Weighted clusters for the spin-1 bilinear-biquadratic model on the J₁–J₂–J₃ honeycomb lattice, J = (1, 1, 0.6), b = −2

Spins 1 sit on the infinite J₁–J₂–J₃ honeycomb lattice. Its 2D cell has two sites (A1, A2), and A2(−1,0) is A2 shifted by (−1,0) cells. Each cell's twelve bonds form three symmetry classes:
class 1, J₁ = 1: A1–A2, A1–A2(−1,0), A1–A2(0,−1) (first neighbours, making a connected net)
class 2, J₂ = 1: A1–A1(1,0), A1–A1(0,1), A1–A1(1,−1), A2–A2(1,0), A2–A2(0,1), A2–A2(1,−1) (second neighbours, making separate nets)
class 3, J₃ = 0.6: A1–A2(1,−1), A1–A2(−1,1), A1–A2(−1,−1) (third neighbours, making separate nets)
H = Σ J [Sᵢ·Sⱼ + b (Sᵢ·Sⱼ)²] counts each bond once, with b = −2 and ħ = 1. Bound the ground-state energy per site, e.

Bounds are rounded outwards (lower ones down, upper ones up), and a tiny safety margin can shift even round values. Gaps and percentages come from the printed numbers.

Let c₁, c₂, c₃ be the means of ⟨S·S⟩ over each class and q₁, q₂, q₃ those of ⟨(S·S)²⟩ over each class. Then e = 1.5 c₁ + 3c₂ + 0.9 c₃ − 3q₁ − 6q₂ − 1.8 q₃. One bond has S·S = −2, −1, 1 at total spin 0, 1, 2, with levels −10, −3, −1 in classes 1 and 2; −6, −1.8, −0.6 in class 3. Term by term, e ≥ −(9/2) × 10 − (3/2) × 6 = −54.0000.

Any state bounds e from above. These repeat a unit along the given cell vectors, perhaps with commuting or disjoint gates on top, so that interval arithmetic can evaluate them on the infinite lattice.
optimized unit | repeated by | e ≤
two unentangled spins | (1,0) (0,1) | −21.6 + 10⁻⁶
one 10-site cluster | (2,−3) (1,1) | −22.7387
two 10-site clusters joined by six 3-site and one 2-site gate | (5,−5) (1,1) | −23.1204

For Anderson's cluster bound, spread one cell's total couplings, 3 for c₁, 6 for c₂, 1.8 for c₃, −6 for q₁, −12 for q₂ and −3.6 for q₃, over the matching terms in a cluster, to make an operator W. Averaged over its symmetry copies, ⟨W⟩ = 2e in the ground state, so e ≥ λ/2 for its lowest eigenvalue λ. The weights can be tuned, and other terms added with weights that cancel over equivalent places, since neither changes that average. These are six of 49 clusters tried with tuned weights, each the best trade-off of bound and simplicity in its size range, except V, picked as a weaker contrast:
I, A1 with three of its twelve neighbours: A1, A2(−1,−1), A2(−1,0), A2(0,−1)
II, A1 with four of its twelve neighbours: A1, A2, A2(−1,0), A2(0,−1), A2(−1,−1)
III, A1 with six of its twelve neighbours: A1, A2, A2(−1,0), A2(0,−1), A2(−1,−1), A1(−1,0), A1(0,−1)
IV, a 5-site simplex with three of its 19 neighbours: A1, A2, A1(1,0), A2(0,−1), A2(1,−1), A1(1,−1), A2(0,1), A2(−1,1)
V, a class-3 bond with six of its 18 neighbours: A1, A2(1,−1), A2(−1,0), A1(2,−1), A1(0,1), A1(0,−1), A2(1,0), A2(1,−2)
VI, a square with six of its 24 neighbours: A1, A1(1,0), A2(0,1), A2(−1,1), A2, A1(0,1), A2(1,0), A2(−1,0), A1(1,1), A1(−1,1)

The table has certified lower bounds on e, with the number of free weights in brackets. The gap is from a row's best bound to the best trial state's energy, relative to 8.7204, that state's depth below the infinite-temperature energy −14.4.
cluster | sites | bonds by class | equal weights | tuned weights | added pair terms | added four-site terms | gap | seconds
I | 4 | 2+3+1 | −32.4421 | −32.4001 (2) | none free | none free | 106% | 0.1
II | 5 | 3+5+1 | −29.3085 | −28.6587 (6) | none free | −28.6578 (7) | 63% | 0.2
III | 7 | 7+8+3 | −27.3431 | −26.7158 (16) | none free | −26.7109 (34) | 41% | 2
IV | 8 | 6+9+5 | −27.9568 | −26.2462 (18) | none free | −26.2458 (36) | 36% | 15
V | 8 | 2+4+7 | −31.9925 | −29.9346 (4) | −29.5374 (8) | −29.5231 (17) | 73% | 2
VI | 10 | 11+14+6 | −26.5114 | −25.3877 (14) | −25.3874 (16) | not run | 26% | 23
On VI, tuned weights close 33% of the gap from −26.5114 and added pair terms 0.0088%. The 7 sites of III beat the 8 of V by 2.8122.

Number the sites of II from 1 to 5. Each row's terms share its weight evenly.
for | terms | equal weight | mean in a ground state of that W | tuned weight
c₁ | 1–2 | 1 | −0.475 | −10.63
c₁ | 1–3, 1–4 | 2 | −0.106 | 13.63
c₂ | 2–3, 2–4 | 2.4 | −0.582 | −2.59
c₂ | 3–4 | 1.2 | −0.481 | 5.08
c₂ | 3–5, 4–5 | 2.4 | −0.407 | 3.51
c₃ | 1–5 | 1.8 | −1.183 | 1.8
q₁ | 1–2 | −2 | 2.246 | −13.5
q₁ | 1–3, 1–4 | −4 | 2.049 | 7.5
q₂ | 2–3, 2–4 | −4.8 | 2.523 | −8.57
q₂ | 3–4 | −2.4 | 2.481 | 1.67
q₂ | 3–5, 4–5 | −4.8 | 2.259 | −5.1
q₃ | 1–5 | −3.6 | 3.127 | −3.6
Equal weights let q₂ be 2.259 on 3–5 but 2.523 on the equivalent 2–3. Tuning gives these two terms the weights −2.6 and −4.3, and both means become 2.452 in a mixture of the tuned W's lowest states. For total Sᶻ = 0, 1, 2, 3, 4, W's lowest levels are −57.3212, −57.3212, −52.6977, −42.7776, −28.2350, and no other sector goes below the least of them. With these rounded weights, interval Cholesky factorization proves W ≥ −57.3212, so e ≥ −28.6606. The table's −28.6587 comes from a separate certificate, with the weights tuned to seven decimals.

The best lower bound is the table's entry for VI with added pair terms, whose certificate isn't printed. So −25.3874 ≤ e ≤ −23.1204, which is 1.5204 to 3.7874 below the unentangled state's −21.6.
uncertified mean | optimum of cluster VI | best trial state | difference × coefficient in e
c₁ | −0.1603 | −0.1646 | −0.0065
c₂ | −0.3335 | −0.1746 | 0.4767
c₃ | −0.1119 | −0.0152 | 0.0870
q₁ | 2.1299 | 2.1067 | 0.0696
q₂ | 2.3154 | 2.0918 | 1.3416
q₃ | 2.0907 | 1.9250 | 0.2983
The last column adds up to 2.2667, which differs from cluster VI's gap of 2.2670 as its optimum's means are only approximate.

Retuning cluster IV, without added terms, at other values of b gives these bounds, beside some of its uncertified means:
b | e ≥ | q₁ | q₂ | q₃
−3.5 | −44.7604 | 2.26 | 2.29 | 2.34
−3 | −38.5885 | 2.25 | 2.29 | 2.34
−2.5 | −32.4170 | 2.25 | 2.29 | 2.35
−1.5 | −20.0780 | 2.22 | 2.29 | 2.38
−1 | −13.9256 | 2.13 | 2.30 | 2.38
0 | −2.5302 | 1.12 | 1.57 | 2.08
Used as a trial state at another b, the original ground state has energy e + (1.5 q₁ + 3q₂ + 0.9 q₃)(b + 2), which can't be below that row's bound. Since e ≤ −23.1204, b = 0 gives 1.5 q₁ + 3q₂ + 0.9 q₃ ≥ (−2.5302 + 23.1204)/2 ≥ 10.295 and b = −3.5 gives 1.5 q₁ + 3q₂ + 0.9 q₃ ≤ (−44.7604 + 23.1204)/(−1.5) ≤ 14.427.